Temple's bound by hand for the lowest Pᵉ level of charges −1, −1, +3 with masses 8, 1, 72

Particles 1, 2 and 3 have charges −1, −1, +3 and masses 8, 1, 72, and move in continuous space. With ħ = 1,
H = p₁²/16 + p₂²/2 + p₃²/144 − 3/r₁ − 3/r₂ + 1/r₁₂,
where r₁ and r₂ are measured from particle 3 and p₃ = −p₁ − p₂.
The Pᵉ sector has L = 1 and even parity. It has no s orbitals, so its continuum starts at E∞ = −8.1, the 2p energy of the pair (1, 3), whose reduced mass is 7.2. Enclose its lowest level E₁ with a single exponential, relative to the binding energy B = E∞ − E₁.

Bounds are rounded outwards (lower ones down, upper ones up). Gaps and the final percentages come from the printed numbers.

Removing the recoil. Particle 3's kinetic energy and a share of particle 1's attraction form a hydrogenic problem, with no s wave in this sector, so p₃²/144 − 0.3/r₁ ≥ −72 × 0.3²/8. That leaves an atom with a fixed centre:
H ≥ H′ = p₁²/16 + p₂²/2 − 2.7/r₁ − 3/r₂ + 1/r₁₂ − 0.81

The next level. Removing the positive term 1/r₁₂ lowers the first levels to −9.225 (2p2p), −8.6 (2p3p), −8.38125 (2p4p) and −8.28 (2p5p). On 2p2p, 2p3p and 2p4p, r₁₂ has the matrix D ≈ [1.6857, −0.58520, −0.24417; −0.58520, 4.1752, −1.2512; −0.24417, −1.2512, 7.6715], and by Cauchy–Schwarz 1/r₁₂ is at least the operator that is D⁻¹ on them and 0 elsewhere (Bazley's projection). Adding D⁻¹ to their energies gives [−8.59191, 0.09964, 0.03640; 0.09964, −8.33250, 0.04680; 0.03640, 0.04680, −8.24211], with eigenvalues −8.6268, −8.3328 and −8.2070. 2p5p and the higher states stay put, so, rounding down, E₂ ≥ −8.333. With no level in between, (H − E₁)(H + 8.333) ≥ 0, which is Temple's E₁ ≥ ⟨H⟩ − σ²/(−8.333 − ⟨H⟩) for a state with ⟨H⟩ < −8.333 and variance σ².

An uncorrelated function. Take φ = A exp(−10.8r₁ − r₂), with wⱼ = xⱼ + iyⱼ, A = w₁z₂ − z₁w₂ and θᵢ the angle at particle i:
Hφ/φ = −6197/720 − 35/(36r₂) + 1/r₁₂ − 0.15 cos θ₃.
Here ⟨1/r₂⟩ = 0.5, ⟨1/r₁₂⟩ ≈ 0.495876 and ⟨cos θ₃⟩ = 0, so ⟨H⟩ ≈ −8.606944 − 0.486111 + 0.495876 = −8.597179, which rounds up to −8.59717. Also ⟨1/r₁₂²⟩ ≈ 0.325592, ⟨1/r₂²⟩ = 1/3, ⟨1/(r₂r₁₂)⟩ ≈ 0.326697, ⟨cos² θ₃⟩ = 0.2 and ⟨cos θ₃/r₁₂⟩ ≈ 0.0145849. The covariances of 1/r₂, 1/r₁₂ and cos θ₃ are
[0.083333, 0.078759, 0; 0.078759, 0.079699, 0.014585; 0, 0.014585, 0.20000].
Weighted by the coefficients in Hφ/φ, the diagonal gives 0.07877 + 0.07970 + 0.00450 and the cross terms −0.15752, so σ² ≈ 0.00545. Subtracting 0.00545/0.26417 gives −8.6179 ≤ E₁ ≤ −8.59717.

A correlated function. Take φ = A exp(−10.8r₁ − 0.9r₂ − 0.05r₁₂):
Hφ/φ ≈ −8.51203 − 1.175/r₂ + 1.1125/r₁₂ − 0.0675 cos θ₁ − 0.045 cos θ₂ − 0.135 cos θ₃.
Here ⟨1/r₂⟩ ≈ 0.474813, ⟨1/r₁₂⟩ ≈ 0.471640, ⟨cos θ₁⟩ ≈ 0.0827111, ⟨cos θ₂⟩ ≈ 0.992533 and ⟨cos θ₃⟩ ≈ 0.00459506, so ⟨H⟩ ≈ −8.51203 − 0.55791 + 0.52470 − 0.00558 − 0.04466 − 0.00062 = −8.5961. The covariances of 1/r₂, 1/r₁₂, cos θ₁, cos θ₂ and cos θ₃ are
[0.075047, 0.071424, 0.013227, −0.0030560, −1.4148e-5; 0.071424, 0.072369, −2.4705e-4, −0.0029645, 0.013227; 0.013227, −2.4705e-4, 0.19904, −5.4899e-4, −0.19695; −0.0030560, −0.0029645, −5.4899e-4, 3.3488e-4, −5.6592e-4; −1.4148e-5, 0.013227, −0.19695, −5.6592e-4, 0.20006].
Weighted by the coefficients in Hφ/φ, the diagonal gives 0.10361 + 0.08957 + 0.00091 + 0.0000007 + 0.00365 and the cross terms −0.19220, so σ² ≈ 0.00554. Subtracting 0.00554/0.2631 gives −8.6172 ≤ E₁ ≤ −8.5961.

For scale, a separate calculation with 111 Hylleraas terms gives −8.59762419 ≤ E₁ ≤ −8.59762334, whose upper end gives B ≈ 0.498. These are several choices of exp(−αr₁ − βr₂ + γr₁₂), some tuned on a coarse grid:
choice | α, β, γ | E₁ ≤ | σ² | E₁ ≥ | gap/B
hydrogenic | 10.8, 1.4794…, 0 | −8.4827 | 0.1633 | −9.574 | 2.2
tuned for ⟨H⟩ at γ = 0 | 10.8, 1, 0 | −8.59717 | 0.00545 | −8.6179 | 0.042
tuned for Temple at γ = 0 | 10.8, 1, 0 | −8.59717 | 0.00545 | −8.6179 | 0.042
tuned for ⟨H⟩ | 10.8, 1, 0 | −8.59717 | 0.00545 | −8.6179 | 0.042
tuned for Temple | 10.8, 0.9, −0.05 | −8.5961 | 0.00554 | −8.6172 | 0.042
exact cusps | 10.8, 1.4794…, 4/9 | −8.5784 | 0.132 | −9.117 | 1.1

One more term, ψ = (1 + t f) A exp(−10.8r₁ − 0.9r₂ − 0.05r₁₂), with t chosen for the lower bound:
f | t | E₁ ≤ | σ² | E₁ ≥ | gap/B
r₂² | 0.026 | −8.58327 | 0.00798 | −8.6152 | 0.064
(r₁₂ − r₂) | 0.02 | −8.5961 | 0.00532 | −8.6164 | 0.041
The table leaves out f = r₁₂, r₁₂², r₁r₂ cos θ₃, (r₁ − r₂)², r₁r₂, r₁ and r₂, each of which removes under 3% of the lower bound's error. For f = r₂², in Lehmann's form, E₁ ≥ −8.333 + ‖(H + 8.333)ψ‖²/⟨ψ|H + 8.333|ψ⟩ ≈ −8.333 − (0.07476 + 1.126t + 4.828t²)/(0.2631 + 4.133t + 14.39t²), which at t = 0.026 is at least −8.6152.

Measured from −8.59762334, that function's upper bound is 2.9% of B higher and its lower bound 3.5% lower, against 130% without repulsion. Bazley's small matrix itself gives E₁ ≥ −8.627, which is 5.9% lower.